Replacing the long-range repulsion in a C₁₂H₁₂ hydrocarbon with one square by a short-range lower bound

The molecule is C₁₂H₁₂, with the SMILES C=CC=C(C=C)C=CC1=CC=C1. Its 12 carbons, numbered in that order, have one π orbital each, and the 12 bonds are 1–2–3–4–5–6, 7–8–9–10–11–12, 4–7 and 9–12. The Hamiltonian is H = −Σ tᵢⱼhᵢⱼ + U Σ nᵢ↑nᵢ↓ + Σ Vᵢⱼ(nᵢ − 1)(nⱼ − 1), where hᵢⱼ = Σσ (c†ᵢσ cⱼσ + h.c.) hops along a bond. The hopping tᵢⱼ is 2.6 eV on 1–2, 3–4, 5–6 and 7–8, 2.2 eV on 2–3, 4–5, 4–7 and 8–9, and 2.4 eV on the other bonds, with U = 11.26 eV. The geometry is idealized as flat, with bonds of 1.4 Å, regular rings, radial bonds from the rings and 120° angles in the chains; 1–2–3–4, 2–3–4–5, 7–4–5–6, 3–4–7–8, 4–7–8–9 and 7–8–9–12 are trans. The last sum has each pair of atoms once. At r Å apart, Vᵢⱼ is Ohno's form U/√(1 + (Ur/14.4)²) rounded to 0.01 eV, which at the shortest distances gives 7.59 eV at 1.40 Å, 6.11 eV at 1.98 Å and 5.25 eV at 2.425 Å.

E₀ is the lowest energy of this finite Pariser–Parr–Pople model with 12 π electrons. How much of the repulsion can a short-range model keep, while staying below it as an operator?

Bounds are rounded outwards (lower ones down, upper ones up), and the uniform repulsion W is rounded down. Errors come from the printed numbers.

Up to one-body terms the repulsion is ½Σᵢⱼ Vᵢⱼnᵢnⱼ, with Vᵢᵢ = U. Some of its rows are:
atom 1: 11.26, 7.59, 5.25, 3.67, 2.87, 2.77, 3.28, 2.51, 2.20, 2.18, 1.81, 1.82
atom 2: 7.59, 11.26, 7.59, 5.25, 3.67, 3.28, 4.68, 3.28, 2.77, 2.68, 2.15, 2.19
atom 3: 5.25, 7.59, 11.26, 7.59, 5.25, 4.68, 5.25, 3.67, 2.87, 2.60, 2.13, 2.27
atom 4: 3.67, 5.25, 7.59, 11.26, 7.59, 5.25, 7.59, 5.25, 3.67, 3.08, 2.50, 2.79
atom 5: 2.87, 3.67, 5.25, 7.59, 11.26, 7.59, 5.25, 4.68, 3.28, 2.65, 2.28, 2.65
atom 6: 2.77, 3.28, 4.68, 5.25, 7.59, 11.26, 3.67, 3.28, 2.51, 2.12, 1.87, 2.12

Put xᵢ = nᵢ − 1, so that Σxᵢ = 0; all eigenvalues below are on such neutral vectors. If V − W is positive semidefinite on them, dropping ½x·(V − W)x can only lower the energy. This is Onsager's argument, and it leaves the repulsion W and a one-body potential. The simpler model's ground state, tried in the full H, also gives an upper bound. A uniform on-site W can be as large as V's least eigenvalue, 1.801 eV, whose charge pattern is (0.05, −0.17, 0.28, −0.49, 0.30, −0.13, 0.38, −0.35, 0.39, −0.24, 0.17, −0.20). With W = 1.8 eV, the dropped term's mean in H's numerical ground state is spread over V's eigenvectors as follows.

eigenvalue v | ⟨x²⟩ along it | ½(v − 1.8)⟨x²⟩
1.801 | 0.6489 | 0.0003
2.007 | 0.5407 | 0.056
2.846 | 0.5435 | 0.284
3.043 | 0.5483 | 0.341
3.742 | 0.4898 | 0.476
4.638 | 0.3967 | 0.563
5.189 | 0.2841 | 0.481
6.692 | 0.2391 | 0.585
10.205 | 0.1076 | 0.452
13.711 | 0.0821 | 0.489
23.390 | 0.0323 | 0.349

A small semidefinite program then chooses, for each of three ranges, a W that is positive semidefinite on neutral vectors and makes that mean nearly least, and V − W ⪰ 0 is checked exactly after rounding. The longest-ranged W is not shown. The table has each entry where some W isn't 0.

atom or pair | V | W on-site | W up to one bond
1 | 11.26 | 5.95 | 4.99
2 | 11.26 | 0.07 | 3.87
3 | 11.26 | 3.34 | 4.06
4 | 11.26 | 0.37 | 3.38
5 | 11.26 | 1.68 | 5.01
6 | 11.26 | 3.82 | 6.43
7 | 11.26 | 2.26 | 3.75
8 | 11.26 | 2.49 | 4.62
9 | 11.26 | 0.37 | 2.65
10 | 11.26 | 2.13 | 4.84
11 | 11.26 | 2.37 | 6.75
12 | 11.26 | 2.76 | 4.62
1–2 | 7.59 | 0 | 1.12
2–3 | 7.59 | 0 | 1.04
3–4 | 7.59 | 0 | 0.88
4–5 | 7.59 | 0 | 1.11
4–7 | 7.59 | 0 | 0.89
5–6 | 7.59 | 0 | 2.29
7–8 | 7.59 | 0 | 1.22
8–9 | 7.59 | 0 | 1.35
9–10 | 7.59 | 0 | 0.27
9–12 | 7.59 | 0 | 0.30
10–11 | 7.59 | 0 | 2.25
11–12 | 7.59 | 0 | 2.39

Each interacting model's energy is certified by Barta's inequality in Lieb's cone of spin-reflection-positive states, in about 7.7 s. The best determinant found, which breaks spin symmetry with |n↑ − n↓| up to 0.65, gives −23.373 eV, which is 1.538 eV above the last row's upper bound. Errors are measured from that bound, as shares of this correlation energy.

W | largest eigenvalue of V − W | dropped term's mean in H's state | Σ⟨nᵢ↑nᵢ↓⟩ in the simpler model | E₀ ≥ | E₀ ≤ | lower bound's error
none (Hartree) | 23.39 | 7.598 | degenerate | −34.527 | – | 625%
uniform on-site | 21.59 | 4.076 | 2.44 | −29.794 | −23.793 | 317%
on-site | 21.31 | 3.190 | 2.32 | −28.778 | −23.925 | 251%
up to one bond | 16.47 | 1.249 | 2.11 | −26.334 | −24.680 | 93%
up to two bonds | 8.86 | 0.743 | 2.03 | −25.703 | −24.857 | 51%
all of V | 0.00 | 0.000 | 1.96 | −24.912 | −24.911 | –

Cutting V off in the fluctuations x, while keeping the one-body potential, isn't safe. Taking U alone or U and the bonds' Vᵢⱼ as W leaves least eigenvalues of −9.46 and −10.16 eV in V − W, and gives energies of about −14.796 and −35.695 eV, the first of which is above E₀.